Bounds on the spin states of an octahedral d⁵ complex

The cluster has seven orbitals and nine electrons, with model parameters in eV:
- ion A: orbitals xz, yz, xy, z² and x²−y² at ε = −16.6, with z² and x²−y² raised by 1.5; U = 5, J = 0.8
- ligand L: orbitals z² and x²−y² at ε = 0; no interaction
Each atom has Σ εᵢnᵢ + U Σ nᵢ↑nᵢ↓, plus Kanamori's (U − 5J/2)nᵢnⱼ − 2J Sᵢ·Sⱼ + J(c†ᵢ↑c†ᵢ↓cⱼ↓cⱼ↑ + h.c.) for each pair of its orbitals. The hopping −t Σσ (c†ᵢσ cⱼσ + h.c.) has t = 1.36 for A(z²)–L(z²) and A(x²−y²)–L(x²−y²). Ligand orbitals are named after the d orbitals whose symmetry they share.

E(S) is this finite model's lowest energy with total spin S, measured from −54 eV, the rounded minimum without hopping. Which spin is lowest, and how much of the Hilbert space does a proof need?

Bounds are rounded outwards (lower ones down, upper ones up, after a tiny safety margin that can shift even round values). Unless stated otherwise, differences and percentages come from the printed numbers, and those marked ≤ are rounded up.

Write n(s) for an atom with n electrons and spin s. The atomic multiplets used below are
- A: 5(5/2) at −54; 5(3/2) at −50.9; 5(1/2) at −49.539; 6(2) at −52 and −50.5; 6(1) at −49.811, −48.8 and −47.678; 6(0) at −48.211; 7(3/2) at −47.4 and −45.9; 7(1/2) at −45
- L: 0 for any filling

Sort the states of spin S into classes by the multiplet on each atom. If a state's parts have lengths xₖ, then ⟨H⟩ ≥ Σ fₖxₖ² − 2Σ τₖₗxₖxₗ, where fₖ is class k's atomic energy and τₖₗ, for l < k, is the norm of the hopping between two classes. So this comparison matrix's lowest eigenvalue bounds E(S) from below. H also conserves the parity of the electron count in each of {A(z²), L(z²)}, {A(x²−y²), L(x²−y²)}, A(xz), A(yz) and A(xy), so each parity sector can have its own matrix, and E(S) is at least the least of their bounds. Numerically a lowest state lies in (even, even, even, even, odd) for S = 1/2, (even, odd, odd, odd, even) for S = 3/2 and (odd, odd, odd, odd, odd) for S = 5/2. There the matrix has 20 classes for S = 1/2, 10 classes for S = 3/2 and three classes for S = 5/2, of which the table lists the main ones.

class | A L | f | τ to earlier rows, S = 1/2 | τ to earlier rows, S = 3/2 | τ to earlier rows, S = 5/2 | x² at the bound, S = 5/2 | true weight
1 | 5(5/2) 4(0) | 0 | no such state | no such state | – | 0.812 | 0.812
2 | 6(2) 3(1/2) | 2 | no such state | – | no such state | – | –
3 | 5(3/2) 4(0) | 3.1 | no such state | 1.48 to 2 | no such state | – | –
4 | 6(2) 3(1/2) | 3.5 | no such state | no such state | 1.92 to 1 | 0.182 | 0.182
5 | 6(1) 3(1/2) | 4.189 | – | no such state | no such state | – | –
6 | 5(1/2) 4(0) | 4.461 | 2.29 to 5 | no such state | no such state | – | –
7 | 6(1) 3(1/2) | 5.2 | no such state | 1.48 to 3 | no such state | – | –
8 | 6(0) 3(1/2) | 5.789 | 1.32 to 6 | no such state | no such state | – | –
9 | 6(1) 3(1/2) | 6.322 | no such state | 0.988 to 3 | no such state | – | –
10 | 7(3/2) 2(1) | 6.6 | 2.14 to 5 | no such state | no such state | – | –
11 | 7(3/2) 2(0) | 8.1 | no such state | 1.86 to 2, 1.36 to 7, 1.08 to 9 | no such state | – | –
12 | 7(3/2) 2(1) | 8.1 | no such state | 0.833 to 2, 1.39 to 7, 0.809 to 9 | no such state | – | –
13 | 7(1/2) 2(0) | 9 | 1.61 to 5, 1.31 to 8 | no such state | no such state | – | –
14 | 7(1/2) 2(1) | 9 | 0.656 to 5, 1.97 to 8 | no such state | no such state | – | –
the rest | … | … | … | … | … | 0.006 | 0.006

With their entries unrounded, the whole matrices' lowest eigenvalues are at least 0.6863, 0.0590 and −0.9113. Next, keep all states below a cut in f. Alone they give an upper bound. Keeping their coupling to the rest, whose own block is replaced by floors from its comparison matrix, gives a lower bound. For S = 5/2 the cuts keep 1, 7, 11, 21 and 21 of 21 states. The last row is a verified diagonalization, and the others took 1.4 s in all.

method | E(1/2) | E(3/2) | E(5/2)
classes by charge alone | ≥ 0.342 | ≥ −0.591 | ≥ −1.305
classes by multiplet | ≥ 0.502 | ≥ 0.059 | ≥ −0.912
classes by multiplet and parity | ≥ 0.686 | ≥ 0.059 | ≥ −0.912
cut at 1 eV | ≥ 0.686 | ≥ 0.059 | [−0.912, 0.001]
cut at 3 eV | ≥ 0.686 | [0.059, 2.001] | [−0.912, 0.001]
cut at 6 eV | [0.686, 1.818] | [0.059, 0.797] | [−0.912, −0.850]
cut at 10 eV | [0.757, 0.939] | [0.218, 0.256] | [−0.912, −0.911]
cut at 16 eV | [0.835, 0.851] | [0.218, 0.238] | [−0.912, −0.911]
all states | [0.8355, 0.8356] | [0.2185, 0.2186] | [−0.9113, −0.9112]

For S = 5/2 the multiplet bound in the sector shown is tight to 10⁻⁶ eV before rounding. The ground state is a sextet, and the quartet is 1129.7 to 1129.9 meV higher. Given its upper bound, the rows down to classes by charge alone already exclude the other spins shown.

With every hopping scaled, the bound by multiplet and parity and a numerical eigenvector give these brackets.

factor | E(1/2) | E(3/2) | E(5/2) | width/|E(5/2)|
0.25 | [3.6123, 3.6196] | [1.8393, 1.8412] | [−0.06529, −0.06528] | ≤0.02%
0.5 | [2.750, 2.785] | [1.414, 1.436] | [−0.25276, −0.25275] | ≤0.01%
1.5 | [−1.657, −1.330] | [−1.695, −1.289] | [−1.81499, −1.81498] | ≤0.01%
2 | [−4.165, −3.630] | [−3.658, −2.955] | [−2.86044, −2.86043] | ≤0.01%